Bosons at fillings 2/3, 3/2 and 6 of the n = 1 Landau level, with dipolar repulsion

Spinless bosons on the infinite plane are confined to the n = 1 Landau level, with ν particles per flux quantum. Lengths are in magnetic lengths. Parallel dipoles stand side by side in a frozen Gaussian transverse state with oscillator length 0.4. The net contact term is tuned to zero, and the rest falls as 1/r³. The pair potential is v(r) = (4/√π) ∫₀^∞ s² exp(−s²r²) ds/(1 + 0.32s²)^(3/2). The level's form factor is F = 1 − (1/2)x, with x = k². We bound ε, the least interaction energy per particle less the uniform mean field, in this projected model.

Bounds are rounded outwards: lower ones and their terms down, and upper ones (the trial states' energies) up. Gaps and percentages come from the printed numbers.

The guiding centres Rⱼ have a structure factor s = ⟨|Σⱼ exp(ik·Rⱼ)|²⟩/N ≥ 0, averaged over angles and without the mean density's peak. Write x = k² and [f] = ∫s f exp(−x/2) dx. A particle has on average aₘ = 2ν − 2(−1)ᵐ + [Lₘ] ≥ 0 partners of relative angular momentum m, with Laguerre's Lₘ(x). The statistics make aₘ = 0 for odd m. With U = (1 − (1/2)x)² v̂/(4π), ε = ε₀ + [U]/2, where ε₀ = −½∫U exp(−x/2) dx = −0.4360, rounded down. Since s ≥ 0, any W ≤ U has [W] ≤ [U]. A certificate is a W whose moment the constraints bound from below. Interval arithmetic proves each inequality for all x > 0.

ν = 2/3.
W = −0.083L₁ + 0.124L₂ + 0.009L₃ = 0.05 − 0.192x + 0.151x²/2 − 0.009x³/6 ≤ U

x | 0.5 | 1 | 2 | 3.1 | 4 | 7 | 10 | 16.8
U | 0.4001 | 0.1560 | 0 | 0.1375 | 0.4139 | 2.037 | 4.365 | 11.11
W | −0.0273 | −0.0680 | −0.0440 | 0.1357 | 0.3940 | 1.891 | 4.180 | 11.02

So [W] = 0.396 − 0.1ν + 0.124a₂, and ε ≥ −0.4360 + 0.1646 = −0.2714.

ν = 3/2.
W = −0.08L₁ + 0.108L₂ + 0.006L₃ = 0.034 − 0.154x + 0.126x²/2 − 0.006x³/6 ≤ U

x | 0.5 | 1 | 2 | 2.7 | 4 | 7 | 10 | 15
U | 0.4001 | 0.1560 | 0 | 0.0583 | 0.4139 | 2.037 | 4.365 | 9.179
W | −0.0274 | −0.0580 | −0.0300 | 0.0578 | 0.3620 | 1.700 | 3.794 | 8.524

So [W] = 0.364 − 0.068ν + 0.108a₂, and ε ≥ −0.4360 + 0.1310 = −0.3050.

ν = 6.
W = −0.033L₁ + 0.043L₂ − 0.022L₃ + 0.003L₅ = −0.009 − 0.002x + 0.007x²/2 − 0.008x³/6 + 0.015x⁴/24 − 0.003x⁵/120 ≤ U

x | 0.5 | 1 | 2.1 | 4 | 7 | 10 | 16.3
U | 0.4001 | 0.1560 | 0.0013 | 0.4139 | 2.037 | 4.365 | 10.56
W | −0.0093 | −0.0082 | 0.0010 | 0.0881 | 0.7716 | 2.738 | 10.47

So [W] = 0.19 + 0.018ν + 0.043a₂, and ε ≥ −0.4360 + 0.1490 = −0.2870.

From above, a condensate with one vortex in each cell of area 2π has ε = νΣU(G²) exp(−G²/2), over nonzero reciprocal vectors. The triangular lattice's first shells, of six each, have G² = 4π/√3 times 1, 3 and 4, where U = 2.213, 16.81 and 25.82. The table sums all shells, unrounded, and its rhombic lattice is the best of 93 shapes tried.

State | ν = 2/3 | ν = 3/2 | ν = 6
triangular vortex lattice | 0.237 | 0.533 | 2.129
square vortex lattice | 0.215 | 0.484 | 1.933
rhombic vortex lattice, diagonals 1 : √27.5 | 0.060 | 0.134 | 0.535

Optimized lower bounds follow, first from the pair constraints up to a given m, and last with one group of them left out.

Constraints | ν = 2/3 | ν = 3/2 | ν = 6 | Time
s ≥ 0 alone | −0.436 | −0.436 | −0.436 | –
m ≤ 1 | −0.436 | −0.436 | −0.436 | 0.02 s
m ≤ 3 | −0.270 | −0.303 | −0.375 | 0.07 s
m ≤ 5 | −0.269 | −0.293 | −0.286 | 0.03 s
m ≤ 7 | −0.268 | −0.293 | −0.286 | 0.04 s
m ≤ 11 | −0.268 | −0.288 | −0.270 | 0.05 s
m ≤ 15 | −0.267 | −0.286 | −0.269 | 0.07 s
m ≤ 19 | −0.267 | −0.286 | −0.269 | 0.08 s
m ≤ 19 without the statistics' zeros | −0.356 | −0.436 | −0.436 | –
m ≤ 19 without aₘ ≥ 0 | −0.411 | −0.398 | −0.328 | –

With gaps relative to |ε₀|:
At ν = 2/3, −0.267 ≤ ε ≤ 0.060 (75%).
At ν = 3/2, −0.286 ≤ ε ≤ 0.134 (96%).
At ν = 6, −0.269 ≤ ε ≤ 0.535 (184%).

The first amplitudes at the relaxations' optima are uncertified, and 0 means under 0.0005.

m | 0 | 2 | 4 | 6
pseudopotential Vₘ | 0.360 | 0.252 | 0.0361 | 0.0142
ν = 2/3: aₘ with pair constraints | 0.99 | 0 | 8.06 | 1.64
in the best trial state | 2.16 | 1.35 | 3.74 | 4.71
ν = 3/2: aₘ with pair constraints | 4.29 | 0 | 12.75 | 8.80
in the best trial state | 4.86 | 3.04 | 8.42 | 10.59
ν = 6: aₘ with pair constraints | 23.09 | 0 | 34.87 | 41.23
in the best trial state | 19.45 | 12.18 | 33.70 | 42.35